Two strictly correlated electrons in a dot of 7 squares

In the continuous plane, the density ρ is constant on unit squares, listed with their lowest corners: A (1,0) 0.25, B (0,1) 0.4, C (1,1) 0.3, D (2,1) 0.2, E (0,2) 0.25, F (1,2) 0.15, G (2,2) 0.45. Pairs at distance d repel with w = 1/d. V is the least mean repulsion of any plan, a joint distribution of the 2 positions with density ρ.

Bounds on V are rounded outwards (lower ones down, upper ones up). Gaps come from the printed numbers.

With ∫rρ = (3, 3.6) and ∫r²ρ ≈ 13.53, the mean d² of a pair is at most about 2(13.53 − 21.96/2) = 5.10, which would need a fixed centre of mass. As w is falling and convex in d², V ≥ 0.442.

A plan on cell centres becomes a continuous one, with the same distances, when all particles slide together across their cells. This one gives V ≤ 0.542:
probability | cells | d² | repulsion, rounded
0.1 | AE | 5 | 0.4472
0.15 | AF | 4 | 0.5000
0.15 | BD | 4 | 0.5000
0.25 | BG | 5 | 0.4472
0.1 | CE | 2 | 0.7071
0.2 | CG | 2 | 0.7071
0.05 | DE | 5 | 0.4472

For a lower bound, take any plan and round each coordinate up or down at random, independently and without bias, to a mesh of spacing h. That adds a variance of h²/6 on average, so if w″ ≤ κ the repulsion rises by at most κh²/6 for each pair and axis, or κh²/3 in all. Lowering 1/d to (3c² − d²)/(2c³) for d < c makes κ = 2/c³. Whatever the plan, each cell's weight goes equally to its corners, giving node occupations m. So for any potential u on the nodes, the rounded plan costs at least the mesh bound, Σmu + min(repulsion − Σu), minimized over all their configurations. For h = 1 and c = 2.3, with an optimal u rounded:
y = 0, x = 1, 2: m = 0.0625, 0.0625; u = 0.062, 0.045
y = 1, x = 0, 1, 2, 3: m = 0.1, 0.2375, 0.1875, 0.05; u = 0.069, 0.192, 0.175, 0.052
y = 2, x = 0, 1, 2, 3: m = 0.1625, 0.275, 0.275, 0.1625; u = 0.103, 0.234, 0.216, 0.069
y = 3, x = 0, 1, 2, 3: m = 0.0625, 0.1, 0.15, 0.1125; u = 0.017, 0.11, 0.093, 0
Rounded down, Σmu is 0.2723 and the minimum is 0.1607, with particles at (3, 1) and (1, 2).

Finer meshes, with upper bounds from sliding plans across cells of side h (the best of which stands for V in gap/V), give
h | nodes | c | mesh bound | κh²/3, rounded up | V ≥ | V ≤ | gap/V | time
1 | 14 | 2.3 | 0.433 | 0.055 | 0.378 | 0.542 | 34% | 0.01 s
1/2 | 41 | 2.1 | 0.459 | 0.018 | 0.441 | 0.490 | 10% | 0.01 s
1/3 | 82 | 2 | 0.4667 | 0.0093 | 0.4574 | 0.4833 | 5.4% | 0.02 s
1/4 | 137 | 2 | 0.4680 | 0.0053 | 0.4627 | 0.4795 | 3.5% | 0.04 s
1/6 | 289 | 2 | 0.4690 | 0.0024 | 0.4666 | 0.4778 | 2.3% | 0.1 s
1/8 | 497 | 1.9 | 0.4723 | 0.0016 | 0.4707 | 0.4772 | 1.4% | 0.4 s

Averages over the finest plan (uncertified):
one electron in | its partner's position | distance
A, around (1.5, 0.5) | (1.5, 2.5) | 2.1
B, around (0.5, 1.5) | (2.5, 2.2) | 2.1
C, around (1.5, 1.5) | (1.5, 2.4) | 2.0
D, around (2.5, 1.5) | (0.5, 2.1) | 2.1
E, around (0.5, 2.5) | (2.0, 1.2) | 2.1
F, around (1.5, 2.5) | (1.5, 0.5) | 2.1
G, around (2.5, 2.5) | (0.8, 1.4) | 2.1